Free energy of a spin-1 Heisenberg cluster of seven sites

Quantum spins a, b, c, d, e, f, g of size 1 have H = ΣJ S·S′ = a·b + b·c + b·d + b·e − 2 (d·g + e·f). With ħ and Boltzmann's constant 1, bound F = −T ln Z at T = 3.

Bounds are rounded outwards (lower ones down, upper ones up), and the gaps between them come from the printed numbers.

There are 3⁷ = 2187 states. With X = S(S + 1) = 2, the means mₙ of Hⁿ over them are m₁ = 0, m₂ = ΣJ²XX′/3 = (4×2² + 2×4×2²)/3 = 16 and, with no triangles, m₃ = −ΣJ³XX′/6 = −(4×2² − 2×8×2²)/6 = 8. Exact integer traces give the next ones as 5824/9, 8600/9, 335056/9, 2720312/27.

Adding angular momenta, b·(a + c + d + e) ≥ −5, −2 d·g ≥ −2 and −2 e·f ≥ −2, so H ≥ −9. Likewise b·(a + c + d + e) ≤ 4, −2 d·g ≤ 4 and −2 e·f ≤ 4, so H ≤ 12.

Z/2187 is the mean over the spectrum of φ(x) = exp(−(1/3)x), whose derivatives alternate in sign. A Gauss, Radau or Lobatto rule replaces the spectrum by a few weighted nodes with the same first K moments. It fixes none, one or both of those two ends as nodes, and the others are the roots of an orthogonal polynomial. By Hermite's remainder it overestimates Z if it has a node at −9, and otherwise underestimates it.
K = 2: Radau gives (16/97) φ(−9) + (81/97) φ(16/9) ≈ 3.3131 + 0.4617, so F ≥ −27.056.
   Radau gives (9/10) φ(−4/3) + (1/10) φ(12) ≈ 1.4037 + 0.0018, so F ≤ −24.092.
K = 3: Lobatto gives (488/4557) φ(−9) + 0.8431 φ(10/23) + (139/2793) φ(12) ≈ 2.151 + 0.729 + 0.001, so F ≥ −26.246.
   Gauss, from the roots of 2x² − x − 32, gives 0.5312 φ((1 − √257)/4) + 0.4688 φ((1 + √257)/4) ≈ 1.859 + 0.113, so F ≤ −25.108.
K = 4: Radau, from the roots of 1251x² − 4545x − 13048, gives 0.053937 φ(−9) + 0.63943 φ(−1.889) + 0.30663 φ(5.522) ≈ 1.083 + 1.200 + 0.049, so F ≥ −25.612.
   Radau, from the roots of 549x² + 1032x − 7042, gives 0.398827 φ(−4.64264) + 0.5805 φ(2.763) + 0.02064 φ(12) ≈ 1.8745 + 0.2311 + 0.0004, so F ≤ −25.305.
K = 5: Lobatto, from the roots of 253251x² − 318897x − 2902808, gives 0.039217 φ(−9) + 0.53037 φ(−2.8140) + 0.4188 φ(4.073) + 0.01164 φ(12) ≈ 0.7877 + 1.3550 + 0.1077 + 0.0002, so F ≥ −25.505.
   Gauss, from the roots of x³ − 1.302x² − 39.79x + 12.83, gives 0.23164 φ(−5.861) + 0.59792 φ(0.3199) + 0.17044 φ(6.843) ≈ 1.6341 + 0.5374 + 0.0174, so F ≤ −25.421.
K = 6: Radau, from the roots of x³ − 5.306x² − 25.25x + 54.59, gives 0.025430 φ(−9) + 0.36054 φ(−4.100) + 0.50600 φ(1.736) + 0.10803 φ(7.670) ≈ 0.511 + 1.414 + 0.284 + 0.008, so F ≥ −25.460.
   Radau, from the roots of x³ + 1.7260x² − 34.102x − 26.008, gives 0.1702 φ(−6.412) + 0.55951 φ(−0.7466) + 0.26403 φ(5.433) + 0.0062334 φ(12) ≈ 1.443 + 0.718 + 0.043 + 0.0001, so F ≤ −25.441.

Twenty traces took 2 s. Gaps are relative to −T ln 2187 − F, which is 2.38 at the last row's midpoint.
K | F ≥ | F ≤ | gap
6 | −25.460 | −25.441 | 0.80%
7 | −25.4530 | −25.4492 | 0.16%
8 | −25.45099 | −25.45033 | 0.028%
9 | −25.45075 | −25.45063 | 0.0050%
10 | −25.450691 | −25.450674 | 0.00071%
11 | −25.4506839 | −25.4506815 | 0.00010%
For the lower bound at K = 6, the bond-by-bond floor −12 gives −25.472, and the floor −8.88 from a certified diagonalization gives −25.459.

Lieb's coherent-state bounds put Z/2187 between those of classical spins of lengths S and S + 1. On this tree they are products of sinh(u)/u over bonds, where u is |J|/T times the two lengths. The shorter spins have u = 1/3 (×4), 2/3 (×2) and the longer ones 4/3 (×4), 8/3 (×2), so −32.37 ≤ F ≤ −23.73.

The susceptibility has χT = tr M²e^(−H/T)/Z, with M = ΣSᶻ. The same rules bound that trace, on the spectrum weighted by M², and it is divided by the opposite bound on Z. The mean of M² over all states is ΣX/3 = 14/3, that of M²H is (2/9)ΣJXX′ = 0, and higher powers of H give 1936/27, 16, 236432/81, 507280/243. With K = 12:
T | F ≥ | F ≤ | χT ≥ | χT ≤
12 | −92.939 | −92.938 | 4.658 | 4.659
6 | −47.418 | −47.417 | 4.646 | 4.647
3 | −25.451 | −25.450 | 4.673 | 4.674
3/2 | −15.545 | −15.544 | 5.104 | 5.106
3/4 | −11.53 | −11.50 | 6.38 | 6.72